A spin-2 Bose gas with collision energies 0, 3, 8: bounds for all particle numbers

N bosons of spin f = 2 share one spatial mode, so each has 5 states. With n_F the number of pairs of total spin F = 0, 2, 4,
H = 3 n₂ + 8 n₄.
Bound the ground-state energy E_N for every N, and the energy per pair e = lim 2E_N/N².

After allowing for any numerical error, bounds are rounded outwards (lower ones down, upper ones up).

The energy per pair is linear in the fractions x_F of pairs with each F, and any condensate bounds it from above. In one Zeeman state the x_F are squared Clebsch–Gordan coefficients, and the energies are about 8 for |2⟩, 5.857 for |1⟩ and 4.971 for |0⟩. The lowest has x = (1/5, 2/7, 18/35) and the energy 174/35. Among all superpositions of two Zeeman states, the following have the two lowest interior minima. The state √p |2⟩ + √(1 − p) |−2⟩ has 8 p² + 8 (1 − p)² + (136/35) p(1 − p), which is 174/35 ≤ 4.972 at p = 1/2. The state √p |2⟩ + √(1 − p) |−1⟩ has 8 p² + (41/7) (1 − p)² + (52/7) p(1 − p), which is 36/7 ≤ 5.143 at p = 1/3. A search over all 5 amplitudes finds nothing below the best of these, so e ≤ 4.972, with x ≈ (0.200, 0.286, 0.514).

For k = 1, …, 4, the rank-k multipole's square, N + 2 Σ R_k(F) n_F with the 6j symbol R_k(F) = 5{2 2 F; 2 2 k}, isn't negative. So G_k = Σ R_k(F) x_F ≥ −1/(N − 1), which tends to 0. Minimizing over the x_F under such conditions bounds e from below. Start from e ≥ 0 at x₀ = 1, and each time impose the violated one that gains most.
1. G₁ = (−6 x₀ − 3 x₂ + 4 x₄)/6 is −1 there. Imposing G₁ ≥ 0 gives e ≥ 4.800, at x₀ = 2/5 and x₄ = 3/5. In its place, G₃ (which was −1.0) would give 1.909.
2. G₃ = (−14 x₀ + 8 x₂ + x₄)/14 is −5/14 there. Imposing G₃ ≥ 0 gives e ≥ 4.971, at x₀ = 1/5, x₂ = 2/7 and x₄ = 18/35.
All 4 now hold. As Σ x_F = 1,
3 x₂ + 8 x₄ = 174/35 + (786/175) G₁ + (12/25) G₃,
so for every N, (174/35) N(N − 1) − (174/35) N ≤ 2E_N ≤ (174/35) N(N − 1).

The two sides meet: e = 174/35, against a mean of 29/5 over all pair states. So the condensate |0⟩ is a global minimum, and any other also has G₁ = G₃ = 0. Unrounded, the best condensate has G₁ = 0, G₂ ≈ 0.29, G₃ = 0, G₄ ≈ 0.29.

At finite N, the bounds on E_N are:
N | ≥ (same certificate) | ≥ (linear program at this N) | ≤ (diagonalization) | ≤ (condensate)
9 | 156.6 | 156.6 | 158.2 | 179.0
12 | 298.2 | 298.2 | 298.3 | 328.2
16 | 556.8 | 556.8 | 556.9 | 596.6
24 | 1312.4 | 1312.4 | 1312.5 | 1372.2
40 | 3778.2 | 3778.2 | 3778.3 | 3877.8